Heat-bath dynamics of the paths of a 3-state Markov chain

A doubly infinite sequence of the letters a, b, c is a stationary Markov chain, whose transition matrix is [[3,1,2], [2,2,2], [1,5,0]]/6. At rate 1 each site is redrawn given all the others. Bound the generator's gap Δ in equilibrium.

All bounds are rounded outwards (lower ones down, upper ones up). The percentage width comes from the printed bounds, as does the percentage after “at least”, which is rounded down.

Minus the generator is H = Σhᵢ, with projectors hᵢ = 1 − (conditional average over site i). In each context, with a dot for that site, the odds of a:b:c are
9:2:2 in a·a
3:2:10 in a·b
3:1:0 in a·c
3:2:1 in b·a
1:2:5 in b·b
1:1:0 in b·c
3:10:0 in c·a
1:10:0 in c·b
1:5:0 in c·c
The moves connect all fillings of 2 or more sites, so only constants are invariant.

Path coupling gives Δ ≥ κ if a one-site difference between two copies always heals faster, by κ, than it spreads. The same update rule extends to forbidden configurations, so the copies may pass through those. The difference heals at rate 1, and spreads at the total variation by which it shifts a neighbour's law. When the site beyond is a, b, c, that is:
difference | left | right | worst total
a/b | 20/39, 11/24, 20/143 | 5/26, 7/60, 1/4 | 119/156
a/c | 2/13, 1/6, 5/78 | 8/13, 128/165, 7/12 | 311/330
b/c | 2/3, 5/8, 5/66 | 17/39, 29/44, 1/3 | 175/132
So κ = 1 − 175/132 = −43/132, which fails.

On 2 free sites (in parentheses) between fixed ones, the slowest blocks of H are
a(aa,ab,ac,ba,bb,bc,ca,cb)a: [[480,−120,−120,−120,0,0,−120,0], [−540,1284,−120,0,−104,0,0,−520], [−540,−120,855,0,0,−195,0,0], [−540,0,0,1050,−260,−130,−120,0], [0,−156,0,−390,1196,−130,0,−520], [0,0,−585,−390,−260,1235,0,0], [−540,0,0,−120,0,0,1260,−600], [0,−156,0,0,−104,0,−180,440]]/780, eigenvalues 0, 0.424, 0.930, 1.07, 1.58, …
a(aa,ab,ac,ba,bb,bc,ca,cb)b: eigenvalues 0, 0.300, 0.935, 1.07, 1.70, …
b(aa,ab,ac,ba,bb,bc,ca,cb)b: [[1716,−176,−880,−440,0,0,−220,0], [−264,2299,−880,0,−330,0,0,−825], [−264,−176,1100,0,0,−660,0,0], [−660,0,0,2035,−330,−825,−220,0], [0,−165,0,−165,1980,−825,0,−825], [0,0,−660,−165,−330,1155,0,0], [−660,0,0,−440,0,0,2300,−1200], [0,−165,0,0,−330,0,−120,615]]/1320, characteristic polynomial x(x − 2)³(1760x⁴ − 7040x³ + 9768x² − 5456x + 973), eigenvalues 0, 0.334, 0.920, 1.08, 1.67, …

A short certificate, checked exactly, is M = 0.49{h₁,h₂} + 0.51{h₂,h₃} + {h₁,h₃} + ΣᵢΣ_P aᵢ(P) Pᵢ ≥ 0, where h = ΣP, with one projector P for each context:
context | a₁, a₂, a₃ | 1 − Σa
a·a | 0.25, 0.5, 0.13 | 0.12
a·b | 0.25, 0.4, 0.23 | 0.12
a·c | 0.1, 0.4, 0.38 | 0.12
b·a | 0.25, 0.52, 0.11 | 0.12
b·b | 0.2, 0.45, 0.23 | 0.12
b·c | 0.1, 0.7, 0.08 | 0.12
c·a | 0.1, 0.35, 0.43 | 0.12
c·b | −0.2, 0.2, 0.88 | 0.12
c·c | 0.1, 0.5, 0.28 | 0.12
The anticommutators have total weight 1 at each distance up to 2, as in H², and farther terms commute and have products ≥ 0. So the translates of M add up to at most H² − 0.12H, and Δ ≥ 0.12.

The transfer matrix on a, b, c is [[3,1,2], [2,2,2], [1,5,0]]/6. From (3x + 1)(6x − 1)(x − 1) = 0 its top eigenvalue is 1, with left vector (7, 8, 5) and right (1, 1, 1). So P(aa) = 7/40, P(ab) = 7/120, P(ac) = 7/60, P(ba) = 2/15, P(bb) = 2/15, P(bc) = 2/15, P(ca) = 1/24, P(cb) = 5/24.

Upper bounds. A test function Σₓe^(ikx)uₓ gives Δ ≤ f/S, its Dirichlet form over its variance, per site. Below, [w] is 1 where the string w occurs and 0 elsewhere. For u = [b] − [c] at k = π, f sums probability × rate × |change|² over one direction of each move that contributes: a(b→a)a 7/360 × 9/13 × 1; a(b→a)b 7/360 × 1/5 × 1; a(b→a)c 7/360 × 3/4 × 1; a(c→a)a 7/360 × 9/13 × 1; a(c→a)b 7/72 × 1/5 × 1; a(c→b)a 7/360 × 2/13 × 4; a(c→b)b 7/72 × 2/15 × 4; b(b→a)a 2/45 × 1/2 × 1; b(b→a)b 2/45 × 1/8 × 1; b(b→a)c 2/45 × 1/2 × 1; b(c→a)a 1/45 × 1/2 × 1; b(c→a)b 1/9 × 1/8 × 1; b(c→b)a 1/45 × 1/3 × 4; b(c→b)b 1/9 × 1/4 × 4; c(b→a)a 5/72 × 3/13 × 1; c(b→a)b 5/72 × 1/11 × 1; c(b→a)c 5/72 × 1/6 × 1. S is the Fourier sum of the covariances at all distances. The best few distinct bounds from each length of string, with k the best multiple of π/2 or π/3 for each u:
u | mean | covariance at distance 0, 1, … | k | S | f | Δ ≤
[a] | 7/20 | 91/400, 21/400, 7/1800 | 0 | 1379/4000 | 0.17375 | 0.504
[b] | 2/5 | 6/25, −2/75, 4/225 | π | 12/35 | 0.167 | 0.488
[c] | 1/4 | 3/16, −1/16, 1/48 | π | 3/8 | 0.109 | 0.291
[b] − [c] | 3/20 | 251/400, −277/1200, 11/150 | π | 367/280 | 0.378 | 0.289
[bc] | 2/15 | 26/225, −4/225, 13/675 | π | 64/315 | 469/4320 | 0.535
[cb] | 5/24 | 95/576, −25/576, 25/1728 | π | 85/288 | 0.108 | 0.366
[bcb] | 1/9 | 8/81, −1/81, 1/54 | π | 191/1134 | 0.1104 | 0.656
[cbc] | 5/72 | 335/5184, −25/5184, 25/1728 | π | 305/2592 | 851/10368 | 0.698
Optimizing u on 2, 3, 4, 5, 6 sites (5, 14, 38, 104, 284 parameters, 0.5 s) gives Δ ≤ 0.259, 0.24186, 0.241600, 0.241592, 0.241592 at k = π.

Lower bounds. Let εₘ be the least nonzero level of m consecutive terms with the worst fixed boundary. Terms more than 1 apart commute, so their products are ≥ 0, and ‖h‖ ≤ 1. Squaring the block and adding its translates, as Knabe did, then gives Δ ≥ (mεₘ − 1)/(m − 1). Gosset and Mozgunov's weights j(m + 1 − j) on the terms give (35/32)(ε₅ − 1/7) at m = 5. More flexibly, a semidefinite program makes Σᵢⱼhᵢhⱼ/(m − |i − j|) − γΣhᵢ/m + Y⊗1 − 1⊗Y ≥ 0 on the block, where Y acts on the excited states of m − 1 terms, within each class of strings that they connect. Over all translates Y cancels and only distant products are missing, so H² ≥ γH and Δ ≥ γ.
m | largest matrix | εₘ ≥ | that boundary | Knabe | Gosset–Mozgunov | unknowns in Y | γ | seconds
2 | 8 | 0.3002 | a…b | none | none | 17 | fails (≈ −0.023) | 0.03
3 | 22 | 0.2815 | a…b | none | none | 178 | 0.228 | 0.1
4 | 60 | 0.2702 | a…b | 0.0269 | 0.0835 | 1470 | 0.241537 | 1
5 | 164 | 0.2631 | a…b | 0.0788 | 0.131 | – | not run | 0.1

What mattered at m = 4. Each version of that inequality is limited by a worst block state (uncertified), whose products at distance 0, 1, … add up to about the best γ, in units of its energy. With Y = 0 it has 15, 29, 36, 20% of its energy on successive terms, whereas Y forces equal shares.
version | % of its energy in the leading contexts | products by distance | γ
Y = 0 | a·b: 48, b·b: 28, a·a: 12, b·a: 5, the rest: 7 | 1.0000, −1.0083, 0.0617, 0.0005 | 0.0538
no products beyond distance 1 | a·b: 38, b·b: 31, a·a: 14, b·a: 10, the rest: 7 | 1.000, −0.885 | 0.114
full | a·b: 35, b·b: 35, a·a: 12, b·a: 11, the rest: 7 | 1.000, −0.818, 0.059, 0.001 | 0.241537

So 0.241537 ≤ Δ ≤ 0.241592, a width of 0.023% of the upper bound. The level ε₅ exceeds Δ by at least 8.9%.